The 6hφ level of BH⁵⁺ at R = 6 bohr

An electron in ℝ³ has H = −½Δ − 5/r_A − 1/r_B in atomic units, with A and B fixed 6 apart. In ξ = (r_A+r_B)/6 and η = (r_B−r_A)/6, 6hφ has axial angular momentum m = 3, no node in ξ and 2 nodes in η. We enclose the 6hφ eigenvalue E.

Bounds are rounded outwards (lower ones down, upper ones up). Gaps and percentages come from the printed numbers, unless stated otherwise.

At R = 0 the level is the 6h state of charge 6, at −1/2. 4fφ, 5gφ and 6hφ never cross, so at large R they end at −25/32 (n = 4 on A), −1/2 (n = 5 on A) and −25/72 (n = 6 on A), 6hφ with parabolic numbers n₁ = 0, n₂ = 2.

With E = −(1/18)p², 2r_Ar_B(H−E) splits into
X = −∂(ξ²−1)∂ + 9/(ξ²−1) + p²(ξ²−1) − 36ξ on ξ > 1 and Y = −∂(1−η²)∂ + 9/(1−η²) + p²(1−η²) − 24η on |η| < 1.
Let α be X's lowest eigenvalue, and β Y's third. Both grow with p, and they cancel at the p of 6hφ. So any p and λ with α ≥ λ ≥ −β prove E ≥ −(1/18)p², and the reverse inequalities prove the reverse.

For a lower bound take p = 2.98 and λ = −36, and put ν = 36/2p = 900/149 and x = 5.96(ξ−1). Expand in Laguerre functions, f = x^(3/2) e^(−x/2) Σ cₖLₖ⁽³⁾(x), whose squared norms go as the binomials C(k+3,3). X is the diagonal 11.92(k+2) − ν(ν−1) − 36, plus D†D with D = x d/dx + x/2 − 751/149, minus 26.82/(x+11.92). D†D is a sum of squares that link neighbouring k. The last term is −9/4 plus more squares, since f²x/(x+11.92) is the minimum of (f−d)² + xd²/11.92 over a second series d with coefficients dₖ. Dropping the squares that reach k ≥ 3 can only lower X + 36. It leaves a diagonal tail ≥ 26.9 and this form, exact in the proof and rounded here:
−8.855c₀² + 12.26c₁² + 149.9c₂² + (3.540c₀ + 4c₁)² + 4(2.540c₁ + 5c₂)² + 2.25(c₀ − d₀)² + 9(c₁ − d₁)² + 22.5(c₂ − d₂)² + 0.7550(d₀ − d₁)² + 3.775(d₁ − d₂)².
Gaussian elimination, here and below on the exact form, gives the pivots 3.01 (d₀), 4.24 (c₀), 13.3 (d₁), 12.0 (c₁), 24.9 (d₂), 49.6 (c₂). Each negative one counts an eigenvalue under λ, and with no negative pivot, α ≥ −36.

On series Σ (2l+1)uₗPₗ⁽³⁾(η) of associated Legendre functions, Y − 36 has the form Σ C(l+3,6)[(2l+1)(l²+l−60)uₗ² + 24(l+4)(uₗ−uₗ₊₁)² + 8.8804(l+4)(l+5)(uₗ−uₗ₊₂)²/(2l+3)]. Dropping the squares that reach l ≥ 11 leaves a tail ≥ 72 and this symmetric 8×8 band matrix:
l | diagonal | to l+1 | to l+2 | pivot
3 | −112.7 | −168 | −55.26 | −113
4 | −601.1 | −1344 | −406.9 | −351
5 | −71.31 | −6048 | −1721 | 4494
6 | 12429 | −20160 | −5470 | 8224
7 | 79202 | −55440 | −14480 | 20137
8 | 321900 | −133056 | −33686 | 74796
9 | 962504 | −288288 | – | 502365
10 | 2.124×10⁶ | – | – | 1.83×10⁶
With 2 negative pivots, β ≥ 36 and E ≥ −(1/18)(2.98)² ≥ −0.4934.

For an upper bound keep every square, but set the coefficients with k ≥ 3 or l ≥ 11 to zero, which can only raise α and β. At p = 2.96, λ = −36.1 and ν = 225/37, X + 36.1 gives
−9.368c₀² + 9.886c₁² + 143.1c₂² + (3.581c₀ + 4c₁)² + 4(2.581c₁ + 5c₂)² + 10(1.581c₂)² + 2.25(c₀ − d₀)² + 9(c₁ − d₁)² + 22.5(c₂ − d₂)² + 0.7601(d₀ − d₁)² + 3.801(d₁ − d₂)² + 11.40d₂²,
which is about −8.4 at (d₀, c₀, d₁, c₁, d₂, c₂) = (9, 13, −2, −4, 0, 1), so α < −36.1. Y − 36.1 gives Σ C(l+3,6)[(2l+1)(l²+l−60.1)uₗ² + 24(l+4)(uₗ−uₗ₊₁)² + 8.7616(l+4)(l+5)(uₗ−uₗ₊₂)²/(2l+3)]:
l | diagonal | to l+1 | to l+2 | pivot
3 | −114.2 | −168 | −54.52 | −114
4 | −612.9 | −1344 | −401.4 | −366
5 | −125.9 | −6048 | −1698 | 4268
6 | 12241 | −20160 | −5397 | 7593
7 | 78670 | −55440 | −14287 | 14162
8 | 320591 | −133056 | −33235 | −40097
9 | 1.031×10⁶ | −288288 | – | 2.06×10⁶
10 | 2.834×10⁶ | – | – | 2.85×10⁶
With 3 negative pivots, β < 36.1 and E < −0.4867.

Keeping N Laguerre and L Legendre terms, and tuning p, gives these bounds on E. The spreads are the distances between the two bounds on α, and on β, at the true p.
N | L | α spread | β spread | lower | upper | gap/(−E) | time
0 | 0 | – | – | −1.47 | none | – | 6 ms
2 | 4 | 2 | 8 | −0.577 | −0.457 | 24% | 8 ms
3 | 6 | 0.06 | 1 | −0.505 | −0.489 | 3.3% | 10 ms
3 | 8 | 0.06 | 0.007 | −0.49068 | −0.48988 | 0.16% | 9 ms
4 | 10 | 0.0001 | 1×10⁻⁵ | −0.4901276 | −0.4901255 | 0.00043% | 10 ms
5 | 10 | 2×10⁻⁷ | 1×10⁻⁵ | −0.49012642 | −0.49012626 | 3.3×10⁻⁵% | 10 ms
5 | 12 | 2×10⁻⁷ | 8×10⁻⁹ | −0.4901262670 | −0.4901262648 | 4.5×10⁻⁷% | 10 ms
The first row, with no squares, solves 8p + 18/p − 324/p² = 32.25. With long cuts but one whole group of squares omitted, the bound is −0.940 without 24(1−η) (92% too low), −0.596 without p²(1−η²) (22% too low), −0.583 without D†D (19% too low) and −0.4997 without the differences of the dₖ (2.0% too low).

Uncertified, the eigenfunctions of X and Y for 6hφ have ⟨ξ⟩ = 2.145, ⟨ξ²⟩ = 4.857, ⟨η⟩ = 0.017 and ⟨η²⟩ = 0.290. So ⟨1/r_A⟩ = (1/3)(2.145 + 0.017)/(4.857 − 0.290) = 0.158, ⟨1/r_B⟩ = (1/3)(2.145 − 0.017)/(4.857 − 0.290) = 0.155. Their unrounded values give ⟨−½Δ⟩ = 0.454 and, by the virial theorem, dE/dR = 0.0060.

Changing B's charge at R = 6, cuts that reach a gap of 0.01% before rounding give:
Z_B | p | N | L | E
0 | 2.5 | 4 | 9 | [−0.34723, −0.34722]
0.25 | 2.6 | 4 | 9 | [−0.38066, −0.38064]
0.5 | 2.7 | 4 | 9 | [−0.41560, −0.41558]
0.75 | 2.9 | 4 | 9 | [−0.45209, −0.45207]
1 | 3.0 | 4 | 9 | [−0.49014, −0.49012]
1.25 | 3.1 | 4 | 9 | [−0.52977, −0.52975]
1.5 | 3.2 | 4 | 9 | [−0.57099, −0.57097]